A Landau-level droplet of twelve bosons at L = 20 with contact repulsion: bounds from smaller clusters

Twelve bosons in the plane are restricted to one Landau level, with orbitals of angular momentum 0, 1, 2, … and total angular momentum L = 20, which leaves 582 states. A pair of relative angular momentum m (even) has the energy V_m = 1 at m = 0 and 0 beyond. Bound the least interaction energy E.

Bounds are rounded outwards (lower ones down, upper ones up), the certificate's constant down, and the first term of each S(x) up. Gaps come from the printed numbers.

The energy is Σ V_m n_m, where n_m ≥ 0 is the mean number of pairs with that m, so conditions on the n_m bound it from below. The m of the 66 pairs sum to 12/2 times the part of L that isn't in the centre of mass, so Σ m n_m ≤ 12·20/2 = 120, a mean m ≤ 20/11. The optimum, on the convex hull of V_m, is n₀ = 6 and n₂ = 60, with V₀ = 1 and V₂ = 0, so E ≥ 6·1 + 60·0 → 6.00.

The guiding-centre structure factor at wave number √x is a mean square. Averaged over directions, that says S(x) = 6 exp(x/2) + Σ n_m L_m(x) ≥ 0, with Laguerre's L_m. With the first term rounded up, that optimum has S(1.5) ≈ 12.71 + 6·1.000 + 60·(−0.875) ≈ −33.8. Imposing it at 19 points up to x = 5 gives 19.38, at n₀ ≈ 19.38, n₂ ≈ 39.93 and n₆ ≈ 6.69 (rounded afterwards). The rounded certificate is V_m ≥ 0.604 − 0.129 m + 0.396 L_m(1.5) for m = 0, 2, …, 20, so E ≥ 66·0.604 − 0.129·120 − 0.396·12.71 ≥ 19.35. The unrounded certificate, which isn't printed, proves the stronger 19.38.

Clusters give another bound. Let e_k(M) be the least energy of k particles with angular momentum M. Any k of the twelve have the same energy per pair as the whole, and a mean internal M ≤ 20(k − 1)/11, so the lower convex hull of e_k over all M ≤ 20 bounds that energy. Only M near the mean are listed, but the hull also takes in the others, bounded by diagonalization or by the hull for k − 1.
k = 3, mean M ≤ 40/11: for M = 0 to 8, e₃ ≥ 3, 3, 1.5, 0.75, 0.75, 0.75, 0, 0, 0. The one internal state at M = 3 has (3 V₀ + 9 V₂)/4. The hull rests on M = 3 and 6, so E ≥ (66/3)·[(26/33)·0.75 + (7/33)·0] ≥ 13.00.
k = 4, mean M ≤ 60/11: for M = 1 to 10, e₄ ≥ 5.9999, 4, 3, 2, 1.9999, 1.3818, 1.3749, 0.6635, 0.6635, 0.6635. The hull rests on M = 4 and 8, so E ≥ (66/6)·[(7/11)·2 + (4/11)·0.6635] ≥ 16.65.
k = 5, mean M ≤ 80/11: for M = 3 to 12, e₅ ≥ 6.25, 5, 3.75, 3.7499, 3.547, 2.3764, 2.2579, 1.8005, 1.8005, 1.2296. The hull rests on M = 5 and 8, so E ≥ (66/10)·[(8/33)·3.75 + (25/33)·2.3764] ≥ 17.88.
k = 6, mean M ≤ 100/11: for M = 5 to 14, e₆ ≥ 7.5, 6, 5.9999, 5.2123, 4.5863, 3.87, 3.8344, 3.1281, 3.1281, 2.6938. The hull rests on M = 6 and 10, so E ≥ (66/15)·[(5/22)·6 + (17/22)·3.87] ≥ 19.15.
k = 7, mean M ≤ 120/11: for M = 6 to 15, e₇ ≥ 10.5, 8.75, 8.7499, 8.1539, 6.9697, 6.4215, 5.7553, 5.7553, 4.9103, 4.4471. The hull rests on M = 7 and 12, so E ≥ (66/21)·[(12/55)·8.75 + (43/55)·5.7553] ≥ 20.14.
k = 8, mean M ≤ 140/11: for M = 8 to 17, e₈ ≥ 12, 11.9999, 11.2385, 10.0995, 9.2296, 8.8555, 7.9276, 7.673, 7.0568, 6.7422. The hull rests on M = 12 and 14, so E ≥ (66/28)·[(7/11)·9.2296 + (4/11)·7.9276] ≥ 20.63.

From above, the best single configuration, in the orbitals 1¹⁰ 5² (exponents are occupations), has n₀, n₂, …, n₁₄ ≈ 26.50, 28.89, 6.37, 3.87, 0.14, 0.25, 0, 0 and, from all its unrounded n_m, E ≤ 26.50. Diagonalization gives 21.97, 32.96, 6.55, 4.14, 0.37, 0.01, 0.0002, 2×10⁻⁶ and E ≤ 21.98.
bound | largest matrix | E ≥ | gap/21.98 | time
pairs | 1 | 6.00 | 73% | –
pairs and S(x) | 1 | 19.38 | 12% | 2 ms
k = 3 | 10 | 13.00 | 41% | 10 ms
k = 4 | 23 | 16.65 | 24% | 10 ms
k = 5 | 47 | 17.88 | 19% | 20 ms
k = 6 | 90 | 19.15 | 13% | 20 ms
k = 7 | 364 | 20.14 | 8.4% | 70 ms
k = 8 | 230 | 20.63 | 6.1% | 20 ms

For L = 17 to 22, the best of these methods, rerun at each L, put E in [23.68, 25.20], [22.64, 24.13], [21.61, 23.20], [20.63, 21.98], [19.66, 21.62], [18.68, 20.27].